Which types of cubic operator raise the lower bound

Example 1: diazirine with its C–H4 and C–H5 bonds stretched to 1.85 Å, in 3-21G

Diazirine (CH₂N₂, SMILES C1N=N1, with its heavy atoms numbered from the left), with its C–H4 and C–H5 bonds stretched from 1.08 to 1.85 Å. Its nuclei are fixed at these points, in Å:
C 0 0 0.743
N2 0 0.608 −0.562
N3 0 −0.608 −0.562
H4 1.581 0 1.704
H5 −1.581 0 1.704
We keep 16 electrons in 28 localized RHF/3-21G orbitals, and freeze 6 core electrons. Filled in Hartree–Fock: 1 = σ(C–N2), 2 = σ(C–N3), 3 = σ(H4–C–H5), 4 = σ′(H4–C–H5), 5 = sp(N2), 6 = σ(N2–N3), 7 = πx(N2–N3), 8 = sp(N3). Empty: 9 = σ*(C–N2), 10 = σ*(C–N3), 11 = σ*(C–H4), 12 = σ*(C–H5), 13 = σ*(N2–N3), 14 = πx*(N2–N3). Outer (empty, and beyond the valence shells): 15–18 = s, px, py, pz on C; 19–22 = s, px, py, pz on N2; 23–26 = s, px, py, pz on N3; 27 = s on H4; 28 = s on H5.

H is the Hamiltonian in these orbitals, defined by its integrals rounded to doubles, and E₀ is its lowest singlet energy, in this finite basis and not the continuum. Energies are in millihartree, measured from the Hartree–Fock energy, rounded to −146.67899 hartree. Hartree–Fock means the solution that our iterations reach, which need not be the lowest. Bounds are proved, rounding errors included, and other numbers are only computed. The bounds are rounded outwards, and the windows between them come from the printed numbers, as do percentages. A solve can stop short of its optimum, usually by under 0.1 millihartree, so two solves of the same program can differ slightly.

A lower bound L comes from a semidefinite program that writes H − L as a sum of squares, plus terms that vanish at this electron number and spin. The P, Q and G conditions supply the squares O†O in which O is a sum of terms a_p a_q (P), of terms a†_p a†_q (Q), or of terms a†_p a_q and a constant (G). The T2′ condition supplies (C + u)†(C + u) + (C + v)(C + v)†, whose three-body parts cancel. Here C is a sum of cubic terms a†_p a_q a_r, and u and v are sums of single annihilators. We use the doublet part of T2′, in which C has spin ½ and is a sum of terms E_pq a_r, where E_pq = a†_p↑ a_q↑ + a†_p↓ a_q↓. The dual program minimizes the energy over one- and two-electron density matrices that give the vanishing terms a zero mean and no allowed square a negative one. No real state need have these relaxed density matrices. A square's mean is a quadratic form in its coefficients, so each condition says that this form's matrix has no negative eigenvalue. To write it, we normal-order the terms with respect to Hartree–Fock, and count distinct products of spin-orbital operators as orthonormal.

An upper bound comes from a trial state, for which we try two or more choices of orbitals and starting point, suggested by a rough solve with T2′, and keep the most promising. Apart from the bound, we compute the state's second-order perturbation correction, from a random sample of its terms if there are too many to sum.

A selected-CI trial state of about 2 million determinants in natural orbitals gives E₀ ≤ −397.2, and second-order perturbation theory would lower its energy by 4.9. P, Q and G give E₀ ≥ −526.9, so the window between the bounds is 129.7 wide.

The whole T2′ matrix has rows for 28³ = 21952 index triples pqr. It gives E₀ ≥ −407.5, a window of 10.3. We now build it up by type, with u and v ranging over all orbitals. We sort the orbitals into classes: π = 7 (filled π); Π = 14 (empty π); f = 1–6, 8 (other filled); e = 9–13, 15–28 (other empty). A pattern such as e†πe stands for the terms a†_p a_q a_r with p in e, one of q and r in π and the other in e, and ∗ is any orbital. Each round tries adding each of several patterns, and keeps the one that gains most per new triple. We stop after 11 rounds, or sooner if we have 94% of the whole matrix's gain or fewer than three candidates.

Before trying a change, we find the lowest and the fifth-lowest eigenvalue of the enlarged T2′ matrix at the present relaxed density matrices, in thousandths. A negative eigenvalue is a violation, and any above −0.05 is shown as 0.

We consider the patterns with at most one ∗. A round's candidates are those that hold under 45% of all triples and would add something, counting as one any that would add the same triples. If that makes 20 or more, we cut them down to those that would add at least 10% to our triples, or at least 2% of all triples. If there are more than twelve candidates, we make a quick estimate of the lowest eigenvalue with each, and try the seven with the lowest ratio of that to (new triples)^0.6, and four others at random.

Round 1. We try 11 of the 64 candidates.
pattern | new triples | lowest eigenvalue | fifth
π†πf | 14 | 0 | 0
π†fe | 266 | −5.2 | 0
π†f∗ | 343 | −5.5 | 0
Π†ff | 49 | 0 | 0
f†Πf | 98 | −4.9 | −0.1
f†ff | 343 | −4.8 | −1.9
f†f∗ | 2401 | −15.1 | −12.3
f†ee | 2527 | −32.2 | −2.9
f†e∗ | 4921 | −41.2 | −12.7
e†ff | 931 | −17.2 | −2.0
∗†ff | 1372 | −21.5 | −5.7
Gains (here and below, from the unrounded bounds), largest first: f†e∗ 19.1, ∗†ff 8.6, f†f∗ 7.8, f†ee 6.0, e†ff 4.5, f†Πf 0.13, π†f∗ 0.12, f†ff 0.12, π†fe 0.11, π†πf 0.00, Π†ff 0.00.
We add ∗†ff, which makes 1372 triples and gives E₀ ≥ −518.3, a window of 121.1.

Round 2, with ∗†ff. We try 11 of the 30 candidates.
pattern | new triples | lowest eigenvalue | fifth
π†fe | 266 | −14.1 | −5.3
π†f∗ | 294 | −14.2 | −5.8
Π†f∗ | 294 | −13.8 | −5.2
Π†e∗ | 703 | −12.8 | −4.0
f†πe | 266 | −14.1 | −0.6
f†π∗ | 385 | −14.9 | −2.7
e†πf | 266 | −22.5 | −2.0
e†π∗ | 1045 | −26.0 | −5.7
e†Π∗ | 1045 | −8.0 | −3.0
e†fe | 5054 | −18.5 | −12.4
∗†πf | 392 | −28.3 | −9.4
Gains, largest first: e†fe 24.1, ∗†πf 20.5, e†π∗ 11.4, Π†f∗ 8.7, e†πf 7.8, π†f∗ 5.4, Π†e∗ 4.5, f†π∗ 3.3, e†Π∗ 2.4, f†πe 1.7, π†fe 1.5.
We add ∗†πf, which makes 1764 triples and gives E₀ ≥ −497.7, a window of 100.5.

Round 3, with ∗†ff and ∗†πf. We try 11 of the 28 candidates.
pattern | new triples | lowest eigenvalue | fifth
π†fe | 266 | −10.9 | −2.6
π†f∗ | 280 | −10.9 | −3.1
π†ee | 361 | −2.9 | −0.4
π†e∗ | 703 | −12.9 | −5.3
Π†f∗ | 280 | −6.7 | −2.6
Π†e∗ | 703 | −11.0 | −3.9
f†πe | 266 | −4.1 | −0.4
f†f∗ | 1960 | −18.9 | −10.4
f†ee | 2527 | −25.5 | −5.6
f†e∗ | 4921 | −32.0 | −19.5
∗†Πf | 392 | −8.4 | −6.1
Gains, largest first: f†e∗ 28.5, f†f∗ 14.4, f†ee 10.3, ∗†Πf 4.9, Π†e∗ 3.6, π†e∗ 3.5, Π†f∗ 1.5, π†f∗ 1.4, π†fe 1.1, f†πe 0.77, π†ee 0.26.
We add ∗†Πf, which makes 2156 triples and gives E₀ ≥ −492.8, a window of 95.6.

Round 4, with ∗†ff, ∗†πf and ∗†Πf. We try 11 of the 22 candidates.
pattern | new triples | lowest eigenvalue | fifth
π†fe | 266 | −10.5 | −2.9
π†e∗ | 703 | −14.1 | −5.6
Π†e∗ | 703 | −9.6 | −3.2
f†πe | 266 | −3.6 | −1.7
f†Π∗ | 287 | −5.0 | −2.3
f†fe | 1862 | −18.9 | −11.2
f†ee | 2527 | −24.3 | −5.4
f†e∗ | 4921 | −30.6 | −18.5
e†πe | 722 | −8.0 | −4.3
e†π∗ | 779 | −8.9 | −4.6
∗†πe | 1064 | −12.1 | −5.4
Gains, largest first: f†e∗ 30.4, f†fe 13.3, f†ee 12.1, ∗†πe 8.4, e†π∗ 7.5, π†e∗ 4.4, e†πe 4.2, Π†e∗ 3.7, f†Π∗ 2.0, π†fe 1.4, f†πe 1.3.
We add e†π∗, which makes 2935 triples and gives E₀ ≥ −485.3, a window of 88.1.

Round 5, with ∗†ff, ∗†πf, ∗†Πf and e†π∗. We try 11 of the 14 candidates.
pattern | new triples | lowest eigenvalue | fifth
π†ee | 361 | −1.9 | −0.3
π†e∗ | 703 | −10.4 | −4.2
Π†ee | 361 | −1.3 | −0.4
Π†e∗ | 703 | −8.5 | −3.4
f†fe | 1862 | −17.7 | −10.0
f†ee | 2527 | −22.6 | −5.6
f†e∗ | 4921 | −28.9 | −18.4
e†Π∗ | 741 | −4.3 | −3.0
e†fe | 5054 | −19.9 | −12.7
∗†πe | 342 | −7.1 | −3.4
∗†fe | 7448 | −29.3 | −20.3
Gains, largest first: ∗†fe 49.4, e†fe 33.7, f†e∗ 31.3, f†fe 13.5, f†ee 13.0, Π†e∗ 5.5, π†e∗ 4.5, ∗†πe 4.2, e†Π∗ 3.8, π†ee 0.57, Π†ee 0.51.
We add ∗†πe, which makes 3277 triples and gives E₀ ≥ −481.1, a window of 83.9.

Round 6, with ∗†ff, ∗†πf, ∗†Πf, e†π∗ and ∗†πe. We try 11 of the 13 candidates.
pattern | new triples | lowest eigenvalue | fifth
π†ee | 361 | −2.3 | −0.4
Π†ee | 361 | −0.9 | −0.4
Π†e∗ | 665 | −8.0 | −1.9
f†fe | 1862 | −17.4 | −9.0
f†ee | 2527 | −20.4 | −4.5
f†e∗ | 4655 | −25.6 | −16.3
e†Πe | 722 | −5.1 | −2.8
e†Π∗ | 741 | −5.1 | −2.9
e†fe | 5054 | −19.3 | −12.3
∗†Πe | 1064 | −9.2 | −4.1
∗†fe | 7448 | −28.6 | −18.5
Gains, largest first: ∗†fe 48.8, e†fe 33.9, f†e∗ 31.1, f†ee 14.3, f†fe 13.4, ∗†Πe 6.7, e†Π∗ 4.2, e†Πe 3.8, Π†e∗ 2.9, π†ee 0.84, Π†ee 0.51.
We add f†fe, which makes 5139 triples and gives E₀ ≥ −467.7, a window of 70.5.

Round 7, with ∗†ff, ∗†πf, ∗†Πf, e†π∗, ∗†πe and f†fe.
pattern | new triples | lowest eigenvalue | fifth
π†e∗ | 665 | −3.6 | −1.3
Π†e∗ | 665 | −7.5 | −1.7
f†ee | 2527 | −16.1 | −5.2
f†e∗ | 2793 | −16.3 | −5.3
e†Πe | 722 | −4.1 | −1.8
e†Π∗ | 741 | −4.2 | −1.9
e†fe | 5054 | −13.3 | −8.6
e†ee | 6859 | −7.6 | −3.8
∗†Πe | 1064 | −7.7 | −2.9
∗†fe | 5586 | −14.5 | −8.9
Gains, largest first: ∗†fe 35.4, e†fe 32.4, f†e∗ 17.7, f†ee 15.1, e†ee 12.0, ∗†Πe 5.8, e†Π∗ 3.7, e†Πe 3.4, Π†e∗ 2.8, π†e∗ 2.2.
We add e†fe, which makes 10193 triples and gives E₀ ≥ −435.2, a window of 38.0.

Round 8, with ∗†ff, ∗†πf, ∗†Πf, e†π∗, ∗†πe, f†fe and e†fe.
pattern | new triples | lowest eigenvalue | fifth
π†e∗ | 665 | −0.9 | −0.5
Π†e∗ | 665 | −4.6 | −1.2
f†ee | 2527 | −8.1 | −1.8
f†e∗ | 2793 | −8.5 | −2.3
e†Πe | 722 | −4.0 | −1.1
e†Π∗ | 741 | −4.1 | −1.5
e†ee | 6859 | −3.4 | −1.7
∗†Πe | 1064 | −4.7 | −2.2
∗†fe | 532 | −1.5 | −0.9
Gains, largest first: f†e∗ 10.6, f†ee 8.3, e†ee 6.1, ∗†Πe 5.8, e†Π∗ 3.4, Π†e∗ 3.2, e†Πe 3.1, ∗†fe 2.9, π†e∗ 2.0.
We add ∗†fe, which makes 10725 triples and gives E₀ ≥ −432.3, a window of 35.1.

Round 9, with ∗†ff, ∗†πf, ∗†Πf, e†π∗, ∗†πe, f†fe, e†fe and ∗†fe.
pattern | new triples | lowest eigenvalue | fifth
f†ee | 2527 | −7.8 | −1.7
f†e∗ | 2793 | −8.2 | −2.0
e†Πe | 722 | −3.1 | −1.1
e†Π∗ | 741 | −3.2 | −1.1
e†ee | 6859 | −3.3 | −1.7
∗†Πe | 1064 | −5.8 | −2.3
Gains, largest first: f†e∗ 10.1, f†ee 8.2, e†ee 6.3, ∗†Πe 4.7, e†Π∗ 2.7, e†Πe 2.5.
We add ∗†Πe, which makes 11789 triples and gives E₀ ≥ −427.6, a window of 30.4.

So 54% of the triples gain 99.3 of the possible 119.4, or 83%.

Example 2: azomethane with its N3–C4 bond stretched to 1.65 Å, in STO-3G

The definitions and methods carry over from above, with every symbol now referring to this example.

Azomethane (C₂H₆N₂, SMILES C/N=N/C, with its heavy atoms numbered from the left), with its N3–C4 bond stretched from 1.43 to 1.65 Å. Its nuclei are fixed at these points, in Å:
C1 −0.049 −1.842 0
N2 0.426 −0.491 0
N3 −0.467 0.376 0
C4 0.081 1.932 0
H5 0.363 −2.337 −0.88
H6 0.363 −2.337 0.88
H7 −1.142 −1.91 0
H8 −0.331 2.428 0.88
H9 −0.331 2.428 −0.88
H10 1.173 2 0
We keep 24 electrons in 22 localized RHF/STO-3G orbitals, and freeze 8 core electrons. Filled in Hartree–Fock: 1 = σ(C1–N2), 2 = σ(C1–H5), 3 = σ(C1–H6), 4 = σ(C1–H7), 5 = sp(N2), 6 = σ(N2–N3), 7 = π(N2–N3), 8 = sp(N3), 9 = σ(N3–C4), 10 = σ(C4–H8), 11 = σ(C4–H9), 12 = σ(C4–H10). Empty: 13 = σ*(C1–N2), 14 = σ*(C1–H5), 15 = σ*(C1–H6), 16 = σ*(C1–H7), 17 = σ*(N2–N3), 18 = π*(N2–N3), 19 = σ*(N3–C4), 20 = σ*(C4–H8), 21 = σ*(C4–H9), 22 = σ*(C4–H10).

Energies are in millihartree, measured from the Hartree–Fock energy, rounded to −185.71081 hartree.

A selected-CI trial state of about 1 million determinants in localized orbitals gives E₀ ≤ −293.7, and second-order perturbation theory would lower its energy by 0.61. P, Q and G give E₀ ≥ −388.1, so the window between the bounds is 94.4 wide.

The whole T2′ matrix has rows for 22³ = 10648 index triples pqr. It gives E₀ ≥ −297.1, a window of 3.4. We now build it up by type, with u and v ranging over all orbitals. We sort the orbitals into classes: π = 7 (filled π); Π = 18 (empty π); f = 1–6, 8–12 (other filled); e = 13–17, 19–22 (other empty).

We consider the patterns with at most one ∗.

Round 1. We try 11 of the 66 candidates.
pattern | new triples | lowest eigenvalue | fifth
Π†πf | 22 | 0 | 0
Π†Πf | 22 | 0 | 0
f†πΠ | 22 | −3.2 | 0
f†fe | 2178 | −10.3 | −7.7
f†ee | 891 | −16.9 | −7.8
e†ff | 1089 | −18.0 | −10.0
e†f∗ | 3267 | −22.1 | −13.9
∗†πΠ | 44 | −3.3 | 0
∗†πe | 396 | −2.1 | 0
∗†ff | 2662 | −22.6 | −13.0
∗†ee | 1782 | −18.6 | −9.6
Gains (here and below, from the unrounded bounds), largest first: e†f∗ 33.5, ∗†ff 26.6, ∗†ee 20.7, e†ff 18.2, f†ee 17.9, f†fe 17.6, f†πΠ 0.07, ∗†πΠ 0.07, ∗†πe 0.03, Π†πf 0.01, Π†Πf 0.01.
We add f†ee, which makes 891 triples and gives E₀ ≥ −370.2, a window of 76.5.

Round 2, with f†ee. We try 11 of the 36 candidates.
pattern | new triples | lowest eigenvalue | fifth
π†f∗ | 363 | −6.4 | −2.2
π†e∗ | 315 | −9.4 | −2.9
Π†fe | 198 | −5.5 | −3.0
Π†f∗ | 363 | −7.2 | −4.1
Π†e∗ | 315 | −7.2 | −4.8
f†πe | 198 | −2.1 | −1.3
f†Πe | 198 | −8.1 | −4.8
f†Π∗ | 473 | −10.2 | −6.7
e†e∗ | 2835 | −14.3 | −10.2
∗†Πf | 484 | −5.1 | −2.9
∗†Πe | 396 | −12.8 | −7.4
Gains, largest first: e†e∗ 23.2, ∗†Πe 13.3, π†e∗ 7.7, f†Π∗ 7.3, Π†e∗ 5.9, f†Πe 4.7, ∗†Πf 3.2, Π†f∗ 3.1, π†f∗ 2.0, Π†fe 1.3, f†πe 0.36.
We add ∗†Πe, which makes 1287 triples and gives E₀ ≥ −357.0, a window of 63.3.

Round 3, with f†ee and ∗†Πe. We try 11 of the 31 candidates.
pattern | new triples | lowest eigenvalue | fifth
π†fe | 198 | −1.6 | −0.8
π†f∗ | 363 | −6.2 | −1.7
Π†fe | 198 | −4.5 | −3.0
Π†f∗ | 363 | −8.2 | −3.8
f†π∗ | 473 | −7.5 | −4.1
f†Πf | 242 | −5.4 | −3.1
f†Π∗ | 275 | −8.6 | −4.2
f†e∗ | 2376 | −10.9 | −9.0
e†πe | 162 | −3.8 | −2.4
e†fe | 1782 | −12.7 | −8.1
∗†Πf | 484 | −7.5 | −4.3
Gains, largest first: e†fe 15.8, f†e∗ 15.5, f†Π∗ 5.0, f†π∗ 3.5, ∗†Πf 3.1, Π†f∗ 2.8, π†f∗ 1.3, Π†fe 1.1, f†Πf 1.1, e†πe 0.62, π†fe 0.29.
We add f†Π∗, which makes 1562 triples and gives E₀ ≥ −351.9, a window of 58.2.

Round 4, with f†ee, ∗†Πe and f†Π∗. We try 11 of the 29 candidates.
pattern | new triples | lowest eigenvalue | fifth
Π†f∗ | 363 | −6.6 | −2.6
f†πf | 242 | −4.9 | −1.6
f†πe | 198 | −5.2 | −3.0
f†π∗ | 451 | −7.8 | −4.1
f†fe | 2178 | −10.7 | −9.0
f†f∗ | 3751 | −16.1 | −13.2
e†πe | 162 | −3.9 | −2.8
e†Π∗ | 225 | −5.4 | −1.3
∗†πf | 484 | −5.9 | −3.4
∗†Πf | 242 | −5.9 | −1.6
∗†ff | 2662 | −15.7 | −9.9
Gains, largest first: f†f∗ 22.1, ∗†ff 16.8, f†fe 15.2, f†π∗ 2.3, ∗†Πf 2.2, Π†f∗ 2.1, f†πe 1.6, ∗†πf 1.5, e†Π∗ 1.1, e†πe 0.77, f†πf 0.34.
We add ∗†Πf, which makes 1804 triples and gives E₀ ≥ −349.7, a window of 56.0.

Round 5, with f†ee, ∗†Πe, f†Π∗ and ∗†Πf. We try 11 of the 25 candidates.
pattern | new triples | lowest eigenvalue | fifth
π†f∗ | 341 | −5.1 | −1.5
π†e∗ | 297 | −4.6 | −2.1
Π†f∗ | 341 | −2.7 | −1.9
f†πf | 242 | −3.8 | −1.5
f†πe | 198 | −7.0 | −4.4
f†π∗ | 451 | −7.9 | −4.8
e†π∗ | 387 | −5.4 | −4.3
e†ff | 1089 | −12.4 | −6.0
e†ee | 729 | −8.5 | −4.7
e†e∗ | 2673 | −12.7 | −10.9
∗†πe | 396 | −8.1 | −5.3
Gains, largest first: e†e∗ 21.4, e†ff 10.7, e†ee 5.3, ∗†πe 4.1, f†π∗ 2.9, π†e∗ 2.8, e†π∗ 2.1, f†πe 2.0, π†f∗ 1.1, Π†f∗ 0.92, f†πf 0.45.
We add ∗†πe, which makes 2200 triples and gives E₀ ≥ −345.6, a window of 51.9.

Round 6, with f†ee, ∗†Πe, f†Π∗, ∗†Πf and ∗†πe. We try 11 of the 19 candidates.
pattern | new triples | lowest eigenvalue | fifth
π†f∗ | 341 | −6.6 | −1.2
f†πf | 242 | −4.8 | −2.2
f†π∗ | 253 | −4.8 | −2.2
f†f∗ | 3751 | −14.4 | −12.0
e†ff | 1089 | −10.8 | −5.8
e†fe | 1782 | −10.0 | −6.8
e†f∗ | 3069 | −15.5 | −10.2
e†ee | 729 | −5.5 | −3.7
e†e∗ | 2511 | −11.1 | −8.4
∗†πf | 484 | −7.0 | −2.8
∗†ff | 2662 | −15.0 | −8.8
Gains, largest first: e†f∗ 27.7, f†f∗ 23.9, ∗†ff 21.7, e†e∗ 19.1, e†fe 16.7, e†ff 10.9, e†ee 4.2, ∗†πf 3.4, f†πf 2.3, f†π∗ 2.3, π†f∗ 1.4.
We add e†ff, which makes 3289 triples and gives E₀ ≥ −334.7, a window of 41.0.

Round 7, with f†ee, ∗†Πe, f†Π∗, ∗†Πf, ∗†πe and e†ff. We try 11 of the 18 candidates.
pattern | new triples | lowest eigenvalue | fifth
π†f∗ | 341 | −4.4 | −1.7
π†e∗ | 279 | −2.3 | −1.8
f†πf | 242 | −4.0 | −2.1
f†π∗ | 253 | −4.0 | −2.1
f†ff | 1331 | −8.5 | −6.0
e†π∗ | 225 | −7.1 | −2.4
e†ee | 729 | −8.9 | −5.0
e†e∗ | 2511 | −12.0 | −9.8
∗†πf | 484 | −5.2 | −3.7
∗†ff | 1573 | −8.6 | −6.2
∗†ee | 891 | −8.9 | −5.1
Gains, largest first: e†e∗ 16.9, ∗†ff 10.8, f†ff 9.4, ∗†ee 9.0, e†ee 7.2, ∗†πf 5.5, e†π∗ 3.5, π†e∗ 2.4, f†π∗ 2.3, f†πf 2.2, π†f∗ 1.6.
We add e†π∗, which makes 3514 triples and gives E₀ ≥ −331.2, a window of 37.5.

Round 8, with f†ee, ∗†Πe, f†Π∗, ∗†Πf, ∗†πe, e†ff and e†π∗. We try 11 of the 16 candidates.
pattern | new triples | lowest eigenvalue | fifth
π†f∗ | 341 | −4.0 | −1.2
f†πf | 242 | −3.8 | −2.0
f†π∗ | 253 | −3.8 | −2.0
f†ff | 1331 | −8.0 | −5.6
f†fe | 2178 | −11.9 | −8.8
f†f∗ | 3751 | −14.2 | −11.6
e†ee | 729 | −9.2 | −5.1
e†e∗ | 2511 | −12.6 | −10.0
∗†πf | 286 | −4.7 | −2.5
∗†ff | 1573 | −8.0 | −6.2
∗†ee | 891 | −9.2 | −5.1
Gains, largest first: f†f∗ 20.9, f†fe 17.6, e†e∗ 15.9, ∗†ff 10.8, f†ff 9.4, ∗†ee 7.6, e†ee 6.8, ∗†πf 3.0, f†π∗ 1.6, f†πf 1.5, π†f∗ 1.1.
We add ∗†πf, which makes 3800 triples and gives E₀ ≥ −328.2, a window of 34.5.

Round 9, with f†ee, ∗†Πe, f†Π∗, ∗†Πf, ∗†πe, e†ff, e†π∗ and ∗†πf. We try 11 of the 13 candidates.
pattern | new triples | lowest eigenvalue | fifth
π†f∗ | 319 | −2.0 | −0.8
π†e∗ | 279 | −1.4 | −0.6
Π†f∗ | 319 | −2.6 | −0.9
f†ff | 1331 | −7.5 | −5.4
f†fe | 2178 | −11.0 | −8.1
f†f∗ | 3509 | −13.3 | −10.9
e†fe | 1782 | −8.8 | −6.7
e†ee | 729 | −8.9 | −5.2
e†e∗ | 2511 | −12.3 | −9.6
∗†ff | 1573 | −7.6 | −5.7
∗†ee | 891 | −9.0 | −5.2
Gains, largest first: f†f∗ 19.2, f†fe 16.6, e†e∗ 15.6, e†fe 14.0, ∗†ff 11.3, f†ff 9.7, ∗†ee 7.1, e†ee 6.4, Π†f∗ 1.7, π†e∗ 0.93, π†f∗ 0.83.
We add e†ee, which makes 4529 triples and gives E₀ ≥ −321.8, a window of 28.1.

Round 10, with f†ee, ∗†Πe, f†Π∗, ∗†Πf, ∗†πe, e†ff, e†π∗, ∗†πf and e†ee.
pattern | new triples | lowest eigenvalue | fifth
π†f∗ | 319 | −1.8 | −0.7
π†e∗ | 279 | −1.2 | −0.4
Π†f∗ | 319 | −2.4 | −0.8
Π†e∗ | 279 | −1.0 | −0.5
f†ff | 1331 | −4.9 | −2.7
f†fe | 2178 | −7.4 | −5.4
f†f∗ | 3509 | −9.1 | −6.6
e†fe | 1782 | −5.3 | −2.5
∗†ff | 1573 | −5.4 | −2.7
∗†fe | 4356 | −8.9 | −6.2
Gains, largest first: ∗†fe 19.2, f†f∗ 18.5, f†fe 17.0, e†fe 9.2, ∗†ff 8.8, f†ff 7.2, Π†f∗ 1.6, π†e∗ 0.88, π†f∗ 0.76, Π†e∗ 0.49.
We add f†fe, which makes 6707 triples and gives E₀ ≥ −304.8, a window of 11.1.

Round 11, with f†ee, ∗†Πe, f†Π∗, ∗†Πf, ∗†πe, e†ff, e†π∗, ∗†πf, e†ee and f†fe.
pattern | new triples | lowest eigenvalue | fifth
π†f∗ | 319 | −0.3 | −0.1
π†e∗ | 279 | −0.3 | −0.1
Π†f∗ | 319 | −0.8 | −0.3
Π†e∗ | 279 | −0.2 | −0.1
f†ff | 1331 | −1.6 | −0.6
e†fe | 1782 | −1.1 | −0.5
∗†ff | 1573 | −1.6 | −0.8
∗†fe | 2178 | −1.2 | −0.5
Gains, largest first: ∗†ff 2.5, ∗†fe 2.2, e†fe 1.9, f†ff 1.5, Π†f∗ 0.96, π†e∗ 0.69, Π†e∗ 0.34, π†f∗ 0.31.
We add Π†f∗, which makes 7026 triples and gives E₀ ≥ −303.8, a window of 10.1.

So 66% of the triples gain 84.3 of the possible 91.0, or 93%.

Example 3: diazomethane with the three bonds at C each 8° out of plane, in 6-31G

The definitions and methods carry over from above, with every symbol now referring to this example.

Diazomethane (CH₂N₂, SMILES C=[N+]=[N-], with its heavy atoms numbered from the left), with the three bonds at C each 8° out of plane. Its nuclei are fixed at these points, in Å:
C 1.11 0.053 0
N2 −0.142 0.016 0
N3 −1.271 −0.018 0
H4 1.617 −0.153 −0.922
H5 1.617 −0.153 0.922
We keep 16 electrons in 28 localized RHF/6-31G orbitals, and freeze 6 core electrons. Filled in Hartree–Fock: 1 = σ(C–N2), 2 = π(C–N2), 3 = σ(C–H4), 4 = σ(C–H5), 5 = σ(N2–N3), 6 = πz(N2–N3), 7 = π(N2–N3), 8 = sp(N3). Empty: 9 = σ*(C–N2), 10 = π*(C–N2–N3), 11 = σ*(C–H4), 12 = σ*(C–H5), 13 = πz*(N2–N3), 14 = σ*(N2–N3). Outer (empty, and beyond the valence shells): 15–18 = s, px, py, pz on C; 19–22 = s, px, py, pz on N2; 23–26 = s, px, py, pz on N3; 27 = s on H4; 28 = s on H5.

Energies are in millihartree, measured from the Hartree–Fock energy, rounded to −147.75853 hartree.

A selected-CI trial state of about 1 million determinants in localized orbitals gives E₀ ≤ −340.6, and second-order perturbation theory would lower its energy by 4.0. P, Q and G give E₀ ≥ −449.4, so the window between the bounds is 108.8 wide.

The whole T2′ matrix has rows for 28³ = 21952 index triples pqr. It gives E₀ ≥ −348.0, a window of 7.4. We now build it up by type, with u and v ranging over all orbitals. We sort the orbitals into classes: c = 2, 6, 7, 10, 13 (most correlated, with an occupation in the trial state more than 0.06 from Hartree–Fock's); f = 1, 3–5, 8 (other filled); e = 9, 11, 12, 14–28 (other empty). A pattern such as e†ce stands for the terms a†_p a_q a_r with p in e, one of q and r in c and the other in e.

We consider the patterns with a class for every index.

Round 1. We try 11 of the 18 candidates.
pattern | new triples | lowest eigenvalue | fifth
c†cc | 125 | −11.8 | −7.0
c†cf | 250 | −3.6 | −0.1
c†ce | 900 | −0.8 | 0
c†fe | 900 | −3.4 | −1.2
c†ee | 1620 | 0 | 0
f†cc | 125 | −2.3 | −0.3
f†cf | 250 | −2.2 | −1.0
f†fe | 900 | −3.6 | −1.9
e†ce | 3240 | −1.9 | −0.8
e†ff | 450 | −0.7 | 0
e†fe | 3240 | −5.0 | −2.8
Gains (here and below, from the unrounded bounds), largest first: e†fe 4.1, c†cc 0.95, f†fe 0.75, c†fe 0.33, e†ce 0.18, c†cf 0.11, e†ff 0.07, f†cc 0.06, f†cf 0.06, c†ce 0.00, c†ee 0.00.
We add c†cc, which makes 125 triples and gives E₀ ≥ −448.4, a window of 107.8.

Round 2, with c†cc. We try 11 of the 17 candidates.
pattern | new triples | lowest eigenvalue | fifth
c†cf | 250 | −5.0 | −2.1
c†ff | 125 | −7.9 | −0.9
c†ee | 1620 | −3.9 | −0.4
f†cc | 125 | −4.3 | −1.2
f†cf | 250 | −9.3 | −4.1
f†ce | 900 | −9.5 | −2.1
f†ff | 125 | −2.7 | 0
f†fe | 900 | −3.8 | −2.3
e†cf | 900 | −13.6 | −1.1
e†ff | 450 | −5.0 | −0.1
e†ee | 5832 | −4.0 | −1.6
Gains, largest first: e†cf 2.0, f†ce 1.5, e†ee 1.4, f†fe 1.2, f†cf 1.1, c†ff 0.68, c†cf 0.57, e†ff 0.53, c†ee 0.40, f†cc 0.18, f†ff 0.06.
We add c†ff, which makes 250 triples and gives E₀ ≥ −447.8, a window of 107.2.

Round 3, with c†cc and c†ff. We try 11 of the 16 candidates.
pattern | new triples | lowest eigenvalue | fifth
c†cf | 250 | −6.4 | −2.7
c†fe | 900 | −5.3 | −4.1
c†ee | 1620 | −4.2 | −1.1
f†cc | 125 | −4.1 | −1.2
f†cf | 250 | −9.1 | −6.1
f†ce | 900 | −8.8 | −1.0
f†ff | 125 | −3.1 | −0.1
e†cc | 450 | −3.8 | −1.2
e†cf | 900 | −14.1 | −1.5
e†ce | 3240 | −10.2 | −4.9
e†ff | 450 | −6.7 | −0.3
Gains, largest first: e†ce 4.4, e†cf 2.9, c†fe 2.3, f†cf 1.6, f†ce 1.5, e†ff 1.2, c†cf 1.1, c†ee 0.56, e†cc 0.49, f†cc 0.19, f†ff 0.11.
We add f†cf, which makes 500 triples and gives E₀ ≥ −446.2, a window of 105.6.

Round 4, with c†cc, c†ff and f†cf. We try 11 of the 15 candidates.
pattern | new triples | lowest eigenvalue | fifth
c†cf | 250 | −5.9 | −1.7
c†fe | 900 | −4.7 | −3.8
c†ee | 1620 | −6.8 | −0.8
f†cc | 125 | −2.2 | −1.1
f†ce | 900 | −9.6 | −3.5
f†ff | 125 | −2.9 | −0.5
f†ee | 1620 | −9.9 | −1.5
e†cc | 450 | −3.5 | −1.4
e†cf | 900 | −13.6 | −2.2
e†ff | 450 | −7.0 | −1.5
e†fe | 3240 | −7.7 | −3.9
Gains, largest first: e†fe 10.0, e†cf 3.8, f†ce 3.2, c†fe 2.9, f†ee 2.4, e†ff 1.7, c†ee 1.6, c†cf 1.2, e†cc 0.81, f†cc 0.31, f†ff 0.19.
We add c†cf, which makes 750 triples and gives E₀ ≥ −445.0, a window of 104.4.

Round 5, with c†cc, c†ff, f†cf and c†cf. We try 11 of the 14 candidates.
pattern | new triples | lowest eigenvalue | fifth
c†ce | 900 | −7.6 | −4.2
c†fe | 900 | −4.9 | −3.9
c†ee | 1620 | −6.8 | −0.8
f†cc | 125 | −1.7 | −1.3
f†ce | 900 | −8.8 | −3.1
f†ff | 125 | −2.1 | −0.9
f†fe | 900 | −7.2 | −4.4
f†ee | 1620 | −9.1 | −3.6
e†cc | 450 | −5.8 | −1.9
e†cf | 900 | −14.5 | −2.8
e†ff | 450 | −8.3 | −3.4
Gains, largest first: e†ff 6.7, f†fe 5.9, e†cf 5.3, c†ce 4.6, c†fe 3.4, f†ce 3.3, f†ee 3.3, e†cc 2.3, c†ee 1.8, f†cc 0.45, f†ff 0.31.
We add e†ff, which makes 1200 triples and gives E₀ ≥ −438.4, a window of 97.8.

Round 6, with c†cc, c†ff, f†cf, c†cf and e†ff. We try 11 of the 13 candidates.
pattern | new triples | lowest eigenvalue | fifth
c†ce | 900 | −8.0 | −3.8
c†ee | 1620 | −7.2 | −0.9
f†cc | 125 | −1.9 | −1.3
f†ce | 900 | −7.5 | −2.6
f†ff | 125 | −1.7 | −0.8
f†fe | 900 | −5.4 | −3.7
e†cc | 450 | −8.8 | −1.9
e†cf | 900 | −13.2 | −5.9
e†ce | 3240 | −8.5 | −4.7
e†fe | 3240 | −6.8 | −4.0
e†ee | 5832 | −8.4 | −4.2
Gains, largest first: e†cf 14.4, e†fe 12.9, e†ee 12.6, e†ce 10.7, c†ce 6.9, f†fe 6.5, e†cc 5.2, f†ce 3.6, c†ee 2.3, f†cc 1.2, f†ff 0.43.
We add e†cf, which makes 2100 triples and gives E₀ ≥ −424.0, a window of 83.4.

Round 7, with c†cc, c†ff, f†cf, c†cf, e†ff and e†cf.
pattern | new triples | lowest eigenvalue | fifth
c†ce | 900 | −7.0 | −3.1
c†fe | 900 | −4.3 | −3.3
c†ee | 1620 | −7.9 | −0.4
f†cc | 125 | −1.6 | −0.9
f†ce | 900 | −4.0 | −2.3
f†ff | 125 | −1.8 | −0.7
f†fe | 900 | −5.7 | −3.1
f†ee | 1620 | −5.7 | −1.2
e†cc | 450 | −11.2 | −3.9
e†ce | 3240 | −8.2 | −4.7
e†fe | 3240 | −5.9 | −3.8
e†ee | 5832 | −8.4 | −4.0
Gains, largest first: e†cc 17.0, e†fe 14.0, e†ee 13.2, e†ce 12.3, c†ce 7.7, f†fe 5.0, c†fe 3.7, c†ee 3.3, f†ce 3.2, f†ee 2.2, f†cc 1.3, f†ff 0.66.
We add e†cc, which makes 2550 triples and gives E₀ ≥ −407.0, a window of 66.4.

Round 8, with c†cc, c†ff, f†cf, c†cf, e†ff, e†cf and e†cc.
pattern | new triples | lowest eigenvalue | fifth
c†ce | 900 | −4.6 | −2.6
c†fe | 900 | −4.1 | −2.9
c†ee | 1620 | −2.7 | −0.2
f†cc | 125 | −3.8 | −1.6
f†ce | 900 | −3.8 | −2.1
f†ff | 125 | −1.6 | −0.7
f†fe | 900 | −5.6 | −3.1
f†ee | 1620 | −5.5 | −1.9
e†ce | 3240 | −7.9 | −4.7
e†fe | 3240 | −5.8 | −3.9
e†ee | 5832 | −7.1 | −3.2
Gains, largest first: e†fe 13.9, e†ce 12.5, e†ee 7.5, c†ce 6.9, f†fe 5.6, c†fe 3.8, f†ce 3.0, f†ee 2.4, c†ee 1.7, f†cc 1.1, f†ff 0.74.
We add f†cc, which makes 2675 triples and gives E₀ ≥ −405.9, a window of 65.3.

Round 9, with c†cc, c†ff, f†cf, c†cf, e†ff, e†cf, e†cc and f†cc.
pattern | new triples | lowest eigenvalue | fifth
c†ce | 900 | −5.5 | −2.6
c†fe | 900 | −2.7 | −1.8
c†ee | 1620 | −2.4 | −0.6
f†ce | 900 | −3.7 | −2.0
f†ff | 125 | −1.3 | −0.8
f†fe | 900 | −5.5 | −3.0
f†ee | 1620 | −5.4 | −2.2
e†ce | 3240 | −8.1 | −4.7
e†fe | 3240 | −6.8 | −5.0
e†ee | 5832 | −7.0 | −3.2
Gains, largest first: e†fe 16.6, e†ce 14.3, c†ce 8.0, e†ee 7.6, f†fe 6.3, c†fe 3.4, f†ce 3.0, f†ee 2.9, c†ee 1.5, f†ff 0.87.
We add c†ce, which makes 3575 triples and gives E₀ ≥ −397.8, a window of 57.2.

Round 10, with c†cc, c†ff, f†cf, c†cf, e†ff, e†cf, e†cc, f†cc and c†ce.
pattern | new triples | lowest eigenvalue | fifth
c†fe | 900 | −2.1 | −1.6
c†ee | 1620 | −2.0 | −1.3
f†ce | 900 | −2.6 | −1.7
f†ff | 125 | −4.1 | −1.7
f†fe | 900 | −4.9 | −3.3
f†ee | 1620 | −6.2 | −2.3
e†ce | 3240 | −5.2 | −3.8
e†fe | 3240 | −6.7 | −4.4
e†ee | 5832 | −4.8 | −2.3
Gains, largest first: e†fe 19.5, e†ce 15.2, f†ee 7.6, e†ee 6.8, f†fe 6.4, c†fe 4.2, f†ff 4.0, c†ee 3.5, f†ce 3.3.
We add f†ff, which makes 3700 triples and gives E₀ ≥ −393.9, a window of 53.3.

Round 11, with c†cc, c†ff, f†cf, c†cf, e†ff, e†cf, e†cc, f†cc, c†ce and f†ff.
pattern | new triples | lowest eigenvalue | fifth
c†fe | 900 | −2.0 | −1.3
c†ee | 1620 | −2.4 | −1.7
f†ce | 900 | −2.5 | −1.1
f†fe | 900 | −2.8 | −2.0
f†ee | 1620 | −6.6 | −2.0
e†ce | 3240 | −5.1 | −4.1
e†fe | 3240 | −6.2 | −4.3
e†ee | 5832 | −3.5 | −2.0
Gains, largest first: e†fe 19.2, e†ce 16.8, f†ee 8.4, e†ee 6.5, c†ee 6.1, c†fe 4.6, f†fe 4.4, f†ce 3.5.
We add e†fe, which makes 6940 triples and gives E₀ ≥ −374.6, a window of 34.0.

So 32% of the triples gain 74.8 of the possible 101.4, or 74%.